Do 6fπ and 6gπ cross in KF²⁷⁺?

An electron in ℝ³ has H = −½Δ − 19/r_A − 9/r_B in atomic units, with A and B fixed R apart. In ξ = (r_A+r_B)/R and η = (r_B−r_A)/R, the level 6fπ has axial angular momentum m = 1, 2 nodes in ξ and 2 nodes in η, and 6gπ has m = 1, one node in ξ and 3 nodes in η (the names are those of the united atom). Are their energies E(R) ever equal?

Bounds are rounded outwards (lower ones down, upper ones up). The column "apart by at least" and the percentage come from the printed bounds.

6fπ starts from charge 28's 6f as −98/9 − (133/45)R². 4pπ, 5dπ and 6fπ never cross, so at large R they end at −361/32 (n = 4 on A), −361/50 (n = 5 on A) and −361/72 (n = 6 on A), 6fπ with parabolic numbers n₁ = 2, n₂ = 2. There it is about −361/72 − 9/R.
6gπ starts from charge 28's 6g as −98/9 − 1.523R². 3pπ, 4dπ, 5fπ and 6gπ never cross, so at large R they end at −361/18 (n = 3 on A), −361/32 (n = 4 on A), −361/50 (n = 5 on A) and −361/72 (n = 6 on A), 6gπ with parabolic numbers n₁ = 1, n₂ = 3. There it is about −361/72 − 9/R − 162/(19R²).
These series put 6fπ lower at small R and 6gπ lower at large R.

With E = −2p²/R², 2r_Ar_B(H−E) is the sum of X = −∂(ξ²−1)∂ + 1/(ξ²−1) + p²(ξ²−1) − 28Rξ on ξ > 1 and Y = −∂(1−η²)∂ + 1/(1−η²) + p²(1−η²) − 10Rη on |η| < 1. 6fπ pairs X's third eigenvalue α with Y's third β, and 6gπ the second with the fourth. As α + β grows with p and vanishes at the level, a level is above a trial energy exactly when its α + β > 0 there. On Laguerre and Legendre series, X and Y are diagonal plus a sum of squares. Dropping the squares beyond a cut gives exact floors under α and β, and zeroing the coefficients beyond it gives ceilings.
At R = 0.4 and p = 0.947, 6fπ has α ≤ −12.72 and β ≤ 12.62, so α + β ≤ −0.1; 6gπ has α ≥ −20.4 and β ≥ 20.5, so α + β ≥ 0.1. So 6fπ < −2(0.947/0.4)² < 6gπ.
At R = 0.7 and p = 1.68, 6fπ has α ≥ −13.5 and β ≥ 13.9, so α + β ≥ 0.4; 6gπ has α ≤ −22.0 and β ≤ 21.8, so α + β ≤ −0.2. So 6gπ < −2(1.68/0.7)² < 6fπ.
Hence they cross between 0.4 and 0.7. At 0.7, cuts at N Laguerre and L Legendre terms give:
N | L | 6gπ | 6fπ | apart by at least | time
4 | 5 | [−12.39, −11.51] | [−11.71, −11.02] | overlap | 10 ms
5 | 7 | [−11.648, −11.643] | [−11.329, −11.326] | 0.314 | 10 ms

Bisecting [0.4, 0.7], with cuts that enclose each level to 1/30 of their difference before rounding:
R | 6fπ | 6gπ | lower | N, L (each the larger of the two levels')
0.5 | [−11.360, −11.358] | [−11.289, −11.286] | 6fπ | 6, 7
0.6 | [−11.378, −11.377] | [−11.462, −11.459] | 6gπ | 6, 7
0.55 | [−11.3770, −11.3769] | [−11.3715, −11.3714] | 6fπ | 6, 8
0.58 | [−11.380, −11.379] | [−11.425, −11.423] | 6gπ | 6, 8
0.56 | [−11.379, −11.378] | [−11.389, −11.388] | 6gπ | 6, 8
0.555 | [−11.3778, −11.3777] | [−11.3802, −11.3801] | 6gπ | 6, 8
0.552 | [−11.3774, −11.3772] | [−11.3750, −11.3749] | 6fπ | 7, 8
0.554 | [−11.37762, −11.37761] | [−11.37844, −11.37841] | 6gπ | 7, 8
0.553 | [−11.37746, −11.37745] | [−11.37671, −11.37667] | 6fπ | 7, 8
A crossing lies in [0.553, 0.554], a range of 0.18%. The product RE falls as R grows, by the virial theorem, so the energy there is between 0.554×(−11.378)/0.553 ≥ −11.399 and 0.553×(−11.377)/0.554 ≤ −11.356, using long cuts for 6fπ's floor at 0.554 and its ceiling at 0.553.

There, uncertified, 6fπ has kinetic energy 11.46, ⟨ξ⟩ = 2.97 and ⟨η⟩ = −0.09 in its eigenfunctions of X and Y, and 6gπ has 12.34, 3.33 and −0.06, so the slopes differ by 0.88/0.553 ≈ 1.6. Both have m = 1, yet the non-crossing rule fails, because α is a further conserved quantity: about −13.2 for 6fπ and −21.1 for 6gπ.

Since RE falls, on a stretch [x, y] the difference 6fπ − 6gπ is at least (y × 6fπ's floor at y − x × 6gπ's ceiling at x)/y:
on [1.28, 1.5], (1.28×12.1 − 1.5×10)/1.5 ≥ 0.325;
on [1.14, 1.28], (1.14×12.1 − 1.28×10.5)/1.28 ≥ 0.276;
on [1.04, 1.14], (1.04×12 − 1.14×10.7)/1.14 ≥ 0.247;
on [0.96, 1.04], (0.96×12 − 1.04×10.9)/1.04 ≥ 0.176;
on [0.899, 0.96], (0.899×11.9 − 0.96×11)/0.96 ≥ 0.143;
on [0.852, 0.899], (0.852×11.89 − 0.899×11.1)/0.899 ≥ 0.168;
on [0.814, 0.852], (0.814×11.83 − 0.852×11.16)/0.852 ≥ 0.142;
on [0.7, 0.703], (0.7×11.64 − 0.703×11.33)/0.703 ≥ 0.260.
With 5 more such stretches, not shown, that excludes a crossing from 0.7 to 1.5.